Certifying the spin gap of an acyclic C₁₂H₁₄ non-Kekulé diradical in the Pariser–Parr–Pople model

The molecule is C₁₂H₁₄, with the SMILES [CH2]C(=C)C(C=C)=C(C=C)C([CH2])=C. Its 12 carbons, numbered in that order, have one π orbital each, and the 11 bonds are 1–2–3, 4–5–6, 7–8–9, 10–11, 2–4, 4–7, 7–10 and 10–12. The Hamiltonian is H = −t Σ hᵢⱼ + U Σ nᵢ↑nᵢ↓ + Σ Vᵢⱼ(nᵢ − 1)(nⱼ − 1), where hᵢⱼ = Σσ (c†ᵢσ cⱼσ + h.c.) hops along a bond. Here t = 2.4 eV and U = 11.26 eV. The geometry is idealized as flat, with bonds of 1.4 Å and 120° angles; 1–2–4–5, 7–4–5–6, 2–4–7–10, 4–7–8–9 and 4–7–10–11 are trans. The last sum has each pair of atoms once. At r Å apart, Vᵢⱼ is Ohno's form U/√(1 + (Ur/14.4)²) rounded to 0.01 eV, which at the shortest distances gives 7.59 eV at 1.40 Å, 5.25 eV at 2.425 Å and 4.68 eV at 2.80 Å.

For 12 π electrons in this finite lattice model, E(S) is the lowest energy with total spin S. Which spin lies lowest, and by how much?

Bounds are rounded outwards (lower ones down, upper ones up). Gaps and ratios come from the rounded numbers.

The Hückel levels are ±5.444, ±4.113, ±2.918, ±2.739, ±0.890 and 0 (twice) eV, so 12 free electrons leave an open shell, with two in the two orbitals at 0 eV. That level is spanned by |1⟩ − |3⟩ and |11⟩ − |12⟩, which share no atom. Atoms 1, 3, 4, 6, 8 and 10 form one sublattice, against six in the other, so Ovchinnikov's rule suggests S = 0. The table has the first four of the seven possible spins.

S | multiplets | free electrons | E(S) ≤ (Lanczos vector)
0 | 226,512 | −32.21 | −22.8115
1 | 382,239 | −32.21 | −22.7707
2 | 196,625 | −30.43 | −21.6088
3 | 44,044 | −24.95 | −17.5925

The trial states suggest Δ = E(1) − E(0) ≈ 0.0408 eV, but a positive lower bound on Δ needs a lower bound on E(1) above −22.8115 eV. We minimize ⟨H⟩ over moments for which ⟨A†B⟩ is a positive semidefinite matrix, and verify the dual solution in interval arithmetic. The sector enters as ⟨A†Z⟩ = 0 for Z = Σnᵢ − 12 and the total Sᶻ − S and S⁺, which annihilate a multiplet's top state. Moments are averaged over particle–hole conjugation and the symmetry (1↔12, 2↔10, 3↔11, 4↔7, 5↔8, 6↔9). Rung 0 draws A and B from 1, cᵢσ, nᵢ, nᵢ↑nᵢ↓, cᵢ↑cᵢ↓ and the spins Sᵢ, and each later rung adds a family, all together with adjoints, spin-rotated images and i ↔ j.

rung | added | moments | seconds | E(0) ≥ | E(1) ≥ | Δ ≥ | Δ ≤
0 | – | 171 and 294 | 0.3 | −32.2070 | −32.2070 | −9.3955 | 9.4363
1 | nᵢ↓cᵢ↑ on the 12 atoms | 222 and 396 | 0.3 | −26.9656 | −26.6469 | −3.8354 | 4.1949
2 | c†ᵢσ cⱼσ′ and cᵢσ cⱼσ′ on the 11 bonds | 436 and 906 | 1.8 | −24.1557 | −23.9319 | −1.1204 | 1.3850
3 | Sᶻᵢcⱼ↑ + S⁻ᵢcⱼ↓ on the 11 bonds | 592 and 1213 | 3.1 | −23.6383 | −23.5341 | −0.7226 | 0.8676
4 | nᵢcⱼ↑ on the 11 bonds | 830 and 1691 | 7.7 | −23.4498 | −23.3537 | −0.5422 | 0.6791
5 | c†ⱼ↓cᵢ↑cᵢ↓ on the 11 bonds | 1150 and 2333 | 16 | −23.3459 | −23.2563 | −0.4448 | 0.5752
6 | Sᶻᵢcₖ↑ + S⁻ᵢcₖ↓ on the 14 pairs i, k two bonds apart | 1681 and 3464 | 43 | −23.1870 | −23.1449 | −0.3334 | 0.4163

No rung proves Δ > 0: the last leaves 0.3742 eV between the bounds on E(1), which is 9.2 times the expected gap. The differences of each rung's two lower bounds, 0.3187, 0.2238, 0.1042, 0.0961, 0.0896 and 0.0421 eV from rung 1 on, are only estimates. At rung 4, a rotation-invariant mixture with only ⟨S²⟩ ≥ 2 has 830 moments and gives E(1) ≥ −23.4561 eV, a loss of 0.1024 eV. Keeping Sᶻ = 1 but dropping the condition on S⁺ gives −23.3549 eV, a loss of 0.0012 eV.

Some uncertified moments at rung 6, beside the symmetry-averaged trial states', are:

moment | S = 0, optimum | S = 0, trial | S = 1, optimum | S = 1, trial
⟨Sᶻ₁⟩ | 0.000 | 0.000 | 0.272 | 0.281
⟨Sᶻ₂⟩ | 0.000 | 0.000 | −0.055 | −0.062
⟨Sᶻ₃⟩ | 0.000 | 0.000 | 0.269 | 0.284
⟨Sᶻ₄⟩ | 0.000 | 0.000 | 0.008 | 0.001
⟨Sᶻ₅⟩ | 0.000 | 0.000 | −0.002 | 0.0002
⟨Sᶻ₆⟩ | 0.000 | 0.000 | 0.009 | −0.003
⟨h₁₂⟩ | 1.209 | 1.227 | 1.212 | 1.235
⟨h₂₃⟩ | 1.216 | 1.222 | 1.219 | 1.229
⟨h₂₄⟩ | 0.759 | 0.703 | 0.745 | 0.676
⟨h₄₅⟩ | 0.856 | 0.792 | 0.862 | 0.795
⟨h₄₇⟩ | 1.288 | 1.329 | 1.287 | 1.347
⟨h₅₆⟩ | 1.642 | 1.686 | 1.637 | 1.685
electrons per orbital at −2.739 | 1.930 | 1.928 | 1.929 | 1.927
electrons per orbital at −0.890 | 1.786 | 1.769 | 1.775 | 1.782
electrons per orbital at 0.000 | 1.000 | 1.000 | 1.000 | 1.000
electrons per orbital at 0.890 | 0.214 | 0.231 | 0.225 | 0.218

For the plain Hubbard model on the same graph, in units of t, the first rungs give these lower bounds on Δ.

model | E(0) ≤ | E(1) ≤ | difference | rung 1 | rung 2 | rung 3 | rung 4 | rung 5
Hubbard, U = 1t | −10.927 | −10.920 | 0.007 | −0.187 | −0.175 | −0.060 | −0.047 | −0.029
Hubbard, U = 2t | −8.924 | −8.908 | 0.016 | −0.492 | −0.418 | −0.152 | −0.129 | −0.098
Hubbard, U = 4t | −6.157 | −6.133 | 0.024 | −0.876 | −0.715 | −0.273 | −0.246 | −0.212